Temple and Lehmann bounds for a Coulomb, logarithmic and linear potential for bottom–charm mesons in the d wave

In the continuum in three dimensions, H = −0.4∇² + V(r), in GeV and GeV⁻¹, for a reduced mass of 1.25, with V(r) = −0.25/r + 0.2 ln r + 0.1r. Bound the lowest level E with ℓ = 2, using N-term polynomials in r times r³ e^(−0.9r) or in r² times r³ e^(−0.125r²) as reduced radial functions. Errors are relative to the kinetic energy.

Bounds are rounded outwards (lower ones down, upper ones up), and Temple's parameter ρ is rounded down. Errors and the gap come from the printed numbers.

Temple's bound, E ≥ ⟨H⟩ − σ²/(ρ − ⟨H⟩) with σ² = ⟨H²⟩ − ⟨H⟩², follows from (H − E)(H − ρ) ≥ 0. It needs a ρ above ⟨H⟩ and no higher than the rest of this sector's spectrum. Interval arithmetic shows V + 2.4/r² ≥ 1.66723 + 0.0326144/sinh²(0.14r) − 1.3640816 sech²(0.14r). That Pöschl–Teller potential, a constant plus 0.4[α²s(s − 1)/sinh²(αr) − α²b(b + 1) sech²(αr)] with α = 0.14, s = 2.6 and b = 12.7, adds 0.4[−α²(b − s − 2n)²] to that constant for n nodes. It therefore has its second level at 1.66723 + 0.4[−(0.14·8.1)²] ≈ 1.1528, so take ρ = 1.15. For reference, node counting gives 0.87967472 < E < 0.87967473, with a kinetic energy near 0.324. The tables give the N-term Ritz upper bound, that state's variance and Temple bound, and Lehmann's lower bound. Brackets give errors from the middle of the node count's interval.

For u = r³ e^(−0.9r), Hu/u = 1.91/r − 0.324 + 0.1r + 0.2 ln r. ⟨1/r⟩ = 0.3, ⟨r⟩ = 35/9 ≈ 3.8888889 and ⟨ln r⟩ ≈ 1.2849977, so ⟨H⟩ ≈ 0.894888. The square is 3.6481/r² − 1.23768/r + 0.486976 − 0.0648r + 0.01r² + 0.04 ln²(r) + 0.764 ln(r)/r − 0.1296 ln r + 0.04r ln r, so ⟨H²⟩ ≈ 0.3939948 − 0.3713040 + 0.4869760 − 0.2520000 + 0.1728395 + 0.0721906 + 0.2563215 − 0.1665357 + 0.2221107 ≈ 0.814593 and σ² ≈ 0.013768. Temple subtracts 0.013768/0.25511 ≈ 0.05397.
With u normalized and ru added, the matrices of 1, H and H² are S ≈ [[1, 3.88889], [3.88889, 17.284]], H ≈ [[0.894888, 3.48895], [3.48895, 16.2376]] and G ≈ [[0.814593, 3.14976], [3.14976, 15.5494]]. From the unrounded entries, Ritz's equation is λ² − 2.11460λ + 1.09147 ≈ 0. Lehmann's bound, the best Temple bound in the span, is the root below ρ of det(G − ρH − λ(H − ρS)), here λ² − 3.08099λ + 1.91678 ≈ 0.
N | Ritz | its σ² | its Temple bound | Lehmann
1 | 0.895 (4.7%) | 0.0138 | 0.840 (12%) | 0.840 (12%)
2 | 0.895 (4.7%) | 0.0147 | 0.837 (13%) | 0.864 (4.8%)
3 | 0.8822 (0.78%) | 0.00186 | 0.8752 (1.4%) | 0.8781 (0.49%)
4 | 0.88003 (0.11%) | 0.000949 | 0.8765 (0.98%) | 0.8783 (0.42%)
6 | 0.879726 (0.016%) | 0.0000747 | 0.87944 (0.072%) | 0.87957 (0.032%)
8 | 0.8796798 (0.0016%) | 0.0000213 | 0.879601 (0.023%) | 0.879642 (0.010%)
At N = 8 (0.2 s), the Ritz state's innermost 1% of probability carries 72% of σ², and its outermost 1% carries 11%. The node count's ρ = 1.161 would take Lehmann's bound to 0.879661 (0.0042%).

For u = r³ e^(−0.125r²), Hu/u = −0.25/r + 0.7 + 0.1r − 0.025r² + 0.2 ln r. ⟨1/r⟩ = 8/(15√π) ≈ 0.3009011, ⟨r⟩ = 6.4/√π ≈ 3.610813, ⟨r²⟩ = 14 and ⟨ln r⟩ ≈ 1.244726, so ⟨H⟩ ≈ 0.884801. The square is 0.0625/r² − 0.35/r + 0.44 + 0.1525r − 0.025r² − 0.005r³ + 0.000625r⁴ + 0.04 ln²(r) − 0.1 ln(r)/r + 0.28 ln r + 0.04r ln r − 0.01r² ln r, so ⟨H²⟩ ≈ 0.006250 − 0.105315 + 0.440000 + 0.550649 − 0.350000 − 0.288865 + 0.157500 + 0.065277 − 0.034740 + 0.348523 + 0.190825 − 0.194262 ≈ 0.785842 and σ² ≈ 0.002969. Temple subtracts 0.002969/0.2652 ≈ 0.01120.
Adding r²u gives S ≈ [[1, 14], [14, 252]], H ≈ [[0.884801, 12.2598], [12.2598, 236.837]] and G ≈ [[0.785842, 10.7465], [10.7465, 227.647]]. From the unrounded entries, Ritz's equation is λ² − 2.08092λ + 1.05804 ≈ 0. Lehmann's is λ² − 2.30763λ + 1.25278 ≈ 0.
N | Ritz | its σ² | its Temple bound | Lehmann
1 | 0.8849 (1.6%) | 0.00297 | 0.8736 (1.9%) | 0.8736 (1.9%)
2 | 0.8839 (1.3%) | 0.00285 | 0.8731 (2.0%) | 0.8736 (1.9%)
3 | 0.87998 (0.094%) | 0.000493 | 0.8781 (0.49%) | 0.8783 (0.42%)
4 | 0.87996 (0.088%) | 0.000450 | 0.8782 (0.46%) | 0.8784 (0.39%)
6 | 0.879728 (0.016%) | 0.000143 | 0.87919 (0.15%) | 0.87923 (0.14%)
8 | 0.879692 (0.0053%) | 0.0000651 | 0.87945 (0.069%) | 0.87946 (0.066%)
At N = 8 (1.3 s), the Ritz state's innermost 1% of probability carries 63% of σ², and its outermost 1% carries 5%.

With ρ = 1.15, the tables give at best 0.879642 ≤ E ≤ 0.8796798, a gap of 0.012%.